Borromean windows of AABB and its parts, in two-Yukawa wells

Particles move in the three-dimensional continuum at zero total momentum, with H = Σkᵢpᵢ² + gΣxᵢⱼ v(rᵢⱼ), p = −i∇ and v(r) = exp(−2r)/r − exp(−r)/r. Here k = ħ²/2m is 1 for A and 1/5 for B, and x is 0 for AA, 1 for AB and 0.17 for BB. Like particles are bosons. For AAB, ABB and AABB, numbered as written, bound the critical g above which H has negative spectrum. Which can be bound while none of their parts is?

Bounds are rounded outwards (lower ones down, upper ones up), which can only narrow a proved window. The table's ratios come from the printed bounds, and are also rounded outwards.

Counting nodes at zero energy shows that p² + gv first binds at g₀ ∈ [2.9232, 2.9233]. So a pair binds at g₀(kᵢ + kⱼ)/x, which is in [3.507, 3.508] for AB and [6.878, 6.879] for BB.
If the kinetic energy T is at least Σaᵢⱼpᵢⱼ², with each pᵢⱼ conjugate to rᵢⱼ, then H ≥ 0 for g ≤ g₀ min(a/x). The naive shares (kᵢ + kⱼ)/(number of bodies − 1) drop each pair's overall motion, and Hall and Post's (kᵢ + kⱼ)(mᵢ + mⱼ)/Σm do not. Better still, take a simplex with squared edges Dᵢⱼ, put (Dⱼₗ − Dᵢₗ)/2Dᵢⱼ of each spectator's pₗ into pᵢⱼ, match T whenever pᵢ = −pⱼ and the rest vanish, and tune D until a is nearly proportional to x. Shares and their equations are exact rationals, used unrounded, and decimals of a/x are rounded down. In the other direction, a trial state has negative energy above g = ⟨T⟩/⟨−Σxv⟩.

AAB. For AB, the naive a/x = 3/5 gives 1.753, and Hall and Post's 36/35 gives 3.006. Edges D₁₂ = 64 and D₁₃ = 35 give p₁₂ = (p₁ − p₂)/2 and p₁₃ = (p₁ − p₃)/2 − (29/70)p₂. Matching needs
a₁₂ + (2048/1225) a₁₃ = 2
(1/4) a₁₂ + (1234/1225) a₁₃ = 6/5
so T = (26/1805) p₁₂² + (1715/1444) (p₁₃² + p₂₃²). Now a/x ≥ 1.187, and nothing binds up to 3.469. A Gaussian with ⟨r²⟩ ≈ (15.1, 8.26) has ⟨T⟩ ≤ 0.6495 and ⟨Σxv⟩ ≤ −0.1223, so its energy is negative from g = 5.311.

ABB. For AB and BB, the naive a/x = (3/5, 20/17) gives 1.753, and Hall and Post's (0.6545, 2.139) gives 1.913. Edges D₁₂ = 31 and D₂₃ = 24 give p₁₂ = (p₁ − p₂)/2 − (7/62)p₃ and p₂₃ = (p₂ − p₃)/2. Matching needs
1.3757 a₁₂ + (1/4) a₂₃ ≈ 1.2
0.2997 a₁₂ + a₂₃ ≈ 0.4
so T = 0.84568 (p₁₂² + p₁₃²) + 0.14656 p₂₃². Now a/x ≥ (0.8456, 0.8621), and nothing binds up to 2.471. A Gaussian with ⟨r²⟩ ≈ (8.45, 6.65) has ⟨T⟩ ≤ 0.4999 and ⟨Σxv⟩ ≤ −0.1323, so its energy is negative from g = 3.779.

AABB. For AB and BB, the naive a/x = (2/5, 0.7843) gives 1.169, and Hall and Post's (3/5, 1.960) gives 1.753. Edges D₁₂ = 125, D₁₃ = 77 and D₃₄ = 46 give p₁₂ = (p₁ − p₂)/2, p₁₃ = (p₁ − p₃)/2 − (24/77)p₂ − (31/154)p₄ and p₃₄ = (p₃ − p₄)/2. Matching needs
a₁₂ + 2.6354 a₁₃ ≈ 2
(1/4) a₁₂ + 1.5395 a₁₃ + (1/4) a₃₄ ≈ 1.2
0.3569 a₁₃ + a₃₄ ≈ 0.4
so T ≈ 0.002025 p₁₂² + 0.7581 (p₁₃² + p₁₄² + p₂₃² + p₂₄²) + 0.1294 p₃₄². Now a/x ≥ (0.7581, 0.7613), and nothing binds up to 2.216. A Gaussian with ⟨r²⟩ ≈ (13.8, 8.52, 5.22) has ⟨T⟩ ≤ 0.8569 and ⟨Σxv⟩ ≤ −0.2531, so its energy is negative from g = 3.386.

Sums of correlated Gaussians (their number and time in brackets) give upper bounds. A cluster also has negative spectrum once any part of it does, which gives the better upper bound 3.508 for AAB (from AB). The last column is the critical g relative to the g at which one of the cluster's pairs first binds, so it is at most 1.
cluster | critical g ≥ | ≤, small basis | ≤, large basis | ratio
AAB | 3.469 | 3.524 (8, 0.09 s) | 3.511 (32, 1.4 s) | [0.988, 1.000]
ABB | 2.471 | 2.981 (8, 0.1 s) | 2.964 (32, 1.6 s) | [0.704, 0.846]
AABB | 2.216 | 2.729 (10, 0.3 s) | 2.717 (48, 14 s) | [0.631, 0.775]
For AAB no window below the pair's 3.507 is proved. ABB is bound with no bound part for 2.964 < g ≤ 3.507. AABB has negative spectrum before any pair does, but ABB is only excluded up to 2.471, so which of them binds first is undecided.